Charge transfer with four strictly correlated electrons on 7 sites of a simple cubic lattice

A finite lattice model has four electrons, at most one per site. The sites are A (0,0,0), B (0,1,1), C (2,0,0), D (3,0,0), E (2,0,1), F (3,0,1), G (3,1,1). The Coulomb pair energy 60/r is rounded to w = 60, 42, 35, 30, 27, 24, 20, 19, 18 at squared distances r² = 1, 2, 3, 4, 5, 6, 9, 10, 11. For 0 ≤ x ≤ 0.9 the mean occupations are ρ = A 0.7, B 0.4, C 0.8, D 0.1 + x, E 1 − x, F 0.4, G 0.6. A plan is a mixture of configurations (lists of occupied sites) with these means, and V(x) is the least mean repulsion of any plan.

The pair energies are
   B  C  D  E  F  G
A 42 30 20 27 19 18
B    24 18 27 19 20
C       60 60 42 35
D          42 60 42
E             60 42
F                60

Lower bounds. For a potential u on the sites, let c be the least of repulsion minus summed u over the 35 configurations. Averaging over a plan gives V(x) ≥ c + Σ u_i ρ_i(x), a line of slope u_D − u_E. Each u below is optimal at the stated x, and a configuration that attains c is in brackets.
1. At x = 0, u = (4, 0, 42, 21, 60, 45, 21) has c = 176 − 91 = 85 (ABCF) and Σuρ = 129.1 − 39x, so V ≥ 214.1 − 39x.
2. At x = 0.9, u = (6, 0, 51, 53, 37, 52, 28) has c = 176 − 109 = 67 (ABCF) and Σuρ = 124.9 + 16x, so V ≥ 191.9 + 16x.
3. Lines 1 and 2 cross at x ≈ 0.40, where u = (6, 0, 74, 53, 60, 52, 28) has c = 176 − 132 = 44 (ABCF) and Σuρ = 166.3 − 7x, so V ≥ 210.3 − 7x.
4. Lines 1 and 3 cross at x ≈ 0.12, where u = (4, 0, 72, 51, 60, 52, 28) has c = 176 − 128 = 48 (ABCF) and Σuρ = 163.1 − 9x, so V ≥ 211.1 − 9x.

Upper bounds. At both ends, and wherever the highest line changes, a plan attains it:
x = 0: 0.5 ACEG + 0.3 BCEF + 0.1 ABEF + 0.1 ADEG costs 0.5·212 + 0.3·232 + 0.1·194 + 0.1·191 = 214.1.
Lines 1 and 4, x = 3/30 = 0.1: 0.4 ACEG + 0.3 BCEF + 0.2 ADEG + 0.1 ABCF costs 0.4·212 + 0.3·232 + 0.2·191 + 0.1·176 = 210.2.
Lines 4 and 3, x = 0.8/2 = 0.4: 0.4 ACEG + 0.3 BCDF + 0.2 ADEG + 0.1 ABCF costs 0.4·212 + 0.3·223 + 0.2·191 + 0.1·176 = 207.5.
Lines 3 and 2, x = 18.4/23 = 0.8: 0.4 ACDG + 0.3 BCDF + 0.2 ADEG + 0.1 ABCF costs 0.4·205 + 0.3·223 + 0.2·191 + 0.1·176 = 204.7.
x = 0.9: 0.5 ACDG + 0.3 BCDF + 0.1 ABDF + 0.1 ADEG costs 0.5·205 + 0.3·223 + 0.1·178 + 0.1·191 = 206.3.
Mixing neighbouring plans attains it in between, so V is exact throughout. Its greatest sag below its end-to-end chord is 3.13, and relative to that the largest gap was 291% with 2 lines and 18% with 3.

At a kink two potentials are optimal, so their difference stops a combination of counts n from fluctuating:
x | slope | in every optimal plan
0.1 | −39 → −9 | 30n(CD) + 7n(FG) = 37
0.4 | −9 → −7 | n(ACD) = 2
0.8 | −7 → 16 | n(CE) = 1
For any bias b between −39 and −9, V(x) − bx is least at x = 0.1.